Testing a local energy checked on a grid for a quadratic-plus-cubic potential on the line

A particle on the line has H = −d²/dx² + V with V = |x|³ + x²/2 (ħ²/2m = 1). E₀ is its lowest energy. The ground state has no node, so work among even states. By symmetry all formulas are written for x > 0. Let C be the least value of Hξ/ξ at x = 1/2, 1, 3/2 and 2, where ξ > 0 has −ξ′/ξ = 4x/3. Prove or refute the claim E₀ ≥ C.

Bounds are rounded outwards (lower ones down, upper ones up), and in the proof C is rounded towards E₀. Gaps and percentages come from the rounded numbers as printed.

The local energy is x³ + x²/2 + 4/3 − 16x²/9 = x³ − 23x²/18 + 4/3, with the values
  x = 1/2: 1/8 − 23/72 + 4/3 = 41/36
  x = 1: 1 − 23/18 + 4/3 = 19/18
  x = 3/2: 27/8 − 23/8 + 4/3 = 11/6
  x = 2: 8 − 46/9 + 4/3 = 38/9
so C = 19/18 < 1.0556. But at x = 3/4 it is 27/64 − 23/32 + 4/3 = 199/192, which is lower, so Barta's inequality with ξ does not give C.

For real W(x), integrating ‖ψ′ + Wψ‖² by parts gives H = A†A + U, with A = d/dx + W and U = V + W′ − W² (W(0) = 0 leaves no boundary term). As A†A ≥ 0, E₀ ≥ inf U, and a number lies under U if the difference can be written with no negative term. With W = ax, U = x³ + (1/2 − a²)x² + a, and inf U is largest near a = 1.21. For W = 5x/4,
  W′ = 5/4 and W² = 25x²/16
  U = x³ − 17x²/16 + 5/4
  U − 16/15 = x³ − 17x²/16 + 11/60 = x(x − 3/4)² + (7/16)(x − 9/14)² + 17/6720 ≥ 0
so E₀ ≥ 16/15 > 1.0666. That exceeds C, so the claim is true here.

Upper bound. The mean energy of any trial state is at least E₀. The state ψ = e^(−a²x²/2) has ⟨xⁿ⁺²⟩/⟨xⁿ⟩ = (n + 1)/(2a²) and ⟨x⟩ = 1/(√π·a), and kinetic energy a²/2. So ⟨H⟩ = a²/2 + 1/(√π·a³) + 1/(4a²), which has a minimum near a = 1.18, and a = 6/5 gives E₀ ≤ 18/25 + 125/(216√π) + 25/144 < 1.2202.

So 1.0666 ≤ E₀ ≤ 1.2202, a gap of 13% of the zero-point energy. Numerically (uncertified) E₀ ≈ 1.21553. On the same scale the lower bound misses it by 12%, and the upper by 0.38%. C ≈ 1.05556 lies below the numerical E₀ by 13% of that scale.